Free energy of the spin-½ Ising ferromagnet in a tilted field on the maple-leaf lattice at T = 3

The infinite maple-leaf lattice has sites A to F in each cell (x,y). The bonds are A–B, A–C, A–D, A–E(0,−1), A–F(0,−1), B–C, B–D(−1,0), B–E(−1,0), B–F(0,−1), C–D, C–E(−1,0), C–F, D–E, D–F, E–F and their translates, where a bare letter means cell 0. Each site has Pauli matrices X, Y, Z, and H is the sum of −ZᵢZⱼ over bonds and −2 Xᵢ − 2 Zᵢ over sites. Bound f = −T ln tr e^(−H/T) per site.

Bounds are rounded outwards (lower ones down, upper ones up). Gaps and their scale Δ come from the printed numbers, and Δ is rounded up.

Cover the lattice with copies of a tile of N sites. The product of their Gibbs states gives Nf ≤ −T ln tr e^(−H_tile/T) + ⟨cut bonds⟩ (Gibbs–Bogoliubov). For a lower bound, put bonds related by H's symmetries in one class, and divide each coupling in the tile by the share of its class that the tiles keep. H is then the mean of that tiling's symmetric images, and as f is concave in H, Nf is at least the scaled tile's free energy.

The tile 1 = E(−1,0), 2 = A, 3 = B, 4 = C, 5 = D, 6 = F has the trace e^(7.81) + e^(4.96) + e^(4.95) + e^(4.53) + e^(4.43) + … ≈ 3159.0, and the cut bonds add −3.8502, so f ≤ −4.6707. Scaling 1–3, 2–3, 2–4, 3–4, 4–5, 5–6 by 3/2 and 1–4, 2–5, 4–6 by 2 makes the trace e^(9.594) + e^(5.83) + e^(5.81) + e^(5.27) + e^(5.07) + … ≈ 16009, so f ≥ −4.8405.

Now order the sites by y, then x, then letter. Give each a shield, a few earlier sites, and let h be its bonds to earlier sites plus its field. By strong subadditivity, f is at least the mean over sites of ⟨h⟩ − T[S(site and shield) − S(shield)]. Each term alone is at least −T ln λmax(R), where R is e^(−h/T) traced over the site.
A has the earlier neighbours F(0,−1), E(0,−1), and R has eigenvalues 2.461, 2.957 (×2), 4.665. Its shield then grows by E(−1,0).
B has the earlier neighbours A, E(−1,0), D(−1,0), F(0,−1), and R has eigenvalues 2.461 (×4), 2.957 (×7), 4.665 (×4), 8.355.
C has the earlier neighbours B, A, E(−1,0), and R has eigenvalues 2.582 (×4), 3.627 (×3), 6.186.
D has the earlier neighbours C, A, and R has eigenvalues 2.461, 2.957 (×2), 4.665. Its shield then grows by F(1,−1).
E has the earlier neighbour D, and R has eigenvalues 2.582, 3.627. Its shield then grows by F(1,−1), C.
F has the earlier neighbours E, D, C, and R has eigenvalues 2.582 (×4), 3.627 (×3), 6.186.
So −(1/2) ln(4.665 × 8.355 × 6.186 × 4.665 × 3.627 × 6.186) gives f ≥ −5.07. The Markov entropy decomposition instead minimizes that mean over density matrices that agree wherever their images under H's symmetries overlap, with shields grown to k sites. Its gap to the best tiling's f ≤ −4.6707 is given relative to Δ = 2.74, the most that the best lower bound lets f lie below −T ln 2.
k | unknown averages | f ≥ | gap/Δ | time
1 | 550 | −4.8161 | 5.3% | 2 s
2 | 550 | −4.8160 | 5.3% | 2 s
3 | 771 | −4.8149 | 5.3% | 3 s

These are some uncertified averages in the density matrices that attain those bounds.
average | k = 1 | k = 2 | k = 3
⟨ZZ⟩ on A, B | 0.878 | 0.879 | 0.880
⟨ZZ⟩ on A, D | 0.878 | 0.879 | 0.880
⟨ZZ⟩ on A, F(0,−1) | 0.878 | 0.878 | 0.880
⟨X⟩ on A | 0.284 | 0.284 | 0.283
⟨Z⟩ on A | 0.934 | 0.934 | 0.936
⟨ZZ⟩ on A, E(−1,0) | 0.917 | 0.917 | 0.877
⟨ZZ⟩ on A, D(−1,0) | 0.880 | 0.881 | 0.914
⟨ZZ⟩ on E(−1,0), F(0,−1) | 0.879 | 0.876 | 0.876
⟨ZZ⟩ on D(−1,0), F(0,−1) | 0.917 | 0.912 | 0.878

For comparison, the high-temperature series −T ln 2 − (21/4)T⁻¹ − (34/3)T⁻² − (261/8)T⁻³ is no bound. It is set beside the bounds on f here.
T | k = 1 ≥ | tiles ≤ | series
12 | −8.893 | −8.804 | −8.853
6 | −5.524 | −5.346 | −5.500
3 | −4.817 | −4.670 | −6.297
3/2 | −4.785 | −4.717 | −19.243
3/4 | −4.785 | −4.722 | −105.001